Quantum Max Cut on a gyroelongated square pyramid

On 9 qubits, hᵢⱼ = (1 − SWAPᵢⱼ)/2 projects on a singlet. Bound the top eigenvalue λ of Σ hᵢⱼ over the 20 edges 1–2, 1–4, 1–5, 1–6, 1–9, 2–3, 2–6, 2–7, 2–9, 3–4, 3–7, 3–8, 3–9, 4–5, 4–8, 4–9, 5–6, 5–8, 6–7, 7–8.

Bounds are rounded outwards (lower ones down, upper ones up). Percentages come from the printed bounds, and the share of λ that the matching achieves is rounded down.

Any state's score bounds λ from below. A maximum cut, {1,3,6,8,9} | {2,4,5,7}, misses 1–6, 1–9, 2–7, 3–8, 3–9, 4–5, and scores 14/2 as a product state. Singlets on the matching 1–9, 2–7, 3–8, 5–6 leave 1/4 on the other edges, and score 4 + 16/4 = 8.

From above, a star of d edges has Σh ≤ (d+1)/2, so the positive parts of 2⟨h⟩ − 1 form a fractional matching. Its dual, yᵢ + yⱼ ≥ 1 with y = 1/2 on every vertex, gives λ ≤ (20 + 4.5)/2 = 12.25.

Squares of Hermitian operators are nonnegative, and expand by h² = h and {hᵢⱼ, hᵢₖ} = (hᵢⱼ + hᵢₖ − hⱼₖ)/2. Images are under the 8 symmetries generated by (2 4)(5 6)(7 8) and (1 2 3 4)(5 6 7 8).
  (6 − 3(h₁₂ + h₁₄) − 2(h₁₅ + h₁₆ + h₁₉))² = 36 − 13.5(h₁₂ + h₁₄) − 10(h₁₅ + h₁₆ + h₁₉) − 4.5h₂₄ − 3(h₂₅ + h₂₆ + h₂₉ + h₄₅ + h₄₆ + h₄₉) − 2(h₅₆ + h₅₉ + h₆₉), weight 5, 4 images
  (9 − 4(h₁₅ + h₄₅ + h₅₆ + h₅₈))² = 81 − 32(h₁₅ + h₄₅ + h₅₆ + h₅₈) − 8(h₁₄ + h₁₆ + h₁₈ + h₄₆ + h₄₈ + h₆₈), weight 2, 4 images
  (3 − 2(h₁₂ + h₁₉ + h₂₉))² = 9 − 6(h₁₂ + h₁₉ + h₂₉), weight 12, 4 images
  (3 − 2(h₁₅ + h₁₆ + h₅₆))² = 9 − 6(h₁₅ + h₁₆ + h₅₆), weight 13, 4 images
The weighted sum is ≥ 0, with constant 4×5×36 + 4×2×81 + 4×12×9 + 4×13×9 = 2268. Dropping non-edges, each coefficient of −h should reach 223:
  1–2, 1–4, 2–3, 3–4: 2×5×13.5 + 2×8 + 12×6 = 223
  8 edges like 1–5: 5×10 + 5×3 + 2×32 + 2×8 + 13×6 = 223
  1–9, 2–9, 3–9, 4–9: 5×10 + 2×5×3 + 2×12×6 = 224
  5–6, 5–8, 6–7, 7–8: 5×2 + 2×2×32 + 13×6 = 216, short by 7 each
Since h ≤ 1, λ ≤ (2268 + 28)/223 < 10.2960.

Diagonalization certifies 9.15876 ≤ λ ≤ 9.15877. Measured from the lower end, the stars are 34% off and these squares 12%. At level k of a hierarchy, a semidefinite program finds the best sum of squares of degree-k polynomials in Paulis or swaps:
  Pauli level 1 (8 moments): λ ≤ 11.5001, 26% off
  swap level 1 (67 moments): λ ≤ 9.6482, 5.3% off
  Pauli level 2 (67 moments, 0.1 s): λ ≤ 9.5337, 4.1% off
  swap level 1 plus products of two edges (259 moments, 0.5 s): λ ≤ 9.15877, <0.001% off

Uncertified ⟨h⟩ at swap level 1 (in brackets, the top eigenstate), for one edge of each symmetry class: 0.50 (0.68) on 1–2, 0.40 (0.32) on 1–5, 0.49 (0.27) on 1–9, 0.64 (0.68) on 5–6. The relaxation puts 12.372 on the 36 pairs within {1…9}, where a total spin ≥ 1/2 allows (9 − 1)(9 + 3)/8 = 12. That constraint alone gives 9.4090, closing 49% of the gap.

Total spin 9/2 scores 0. For each lower total spin S, the top eigenvalue, and its bound from swap level 1 with ⟨hS²⟩ = S(S+1)⟨h⟩ imposed:
  S = 7/2, irrep [8,1], dimension 9 − 1 = 8: 3.5; bound 3.530
  S = 5/2, irrep [7,2], dimension 36 − 9 = 27: x/2 ≈ 6.208, where x⁴ − 36x³ + 471x² − 2644x + 5360 = 0; bound 6.365
  S = 3/2, irrep [6,3], dimension 84 − 36 = 48: 8.138; bound 8.298
  S = 1/2, irrep [5,4], dimension 126 − 84 = 42: 9.159; bound 9.409
Only S = 1/2 has a bound reaching λ.

By the printed squares alone, the matching achieves 8/10.2960 ≥ 77.7% of λ.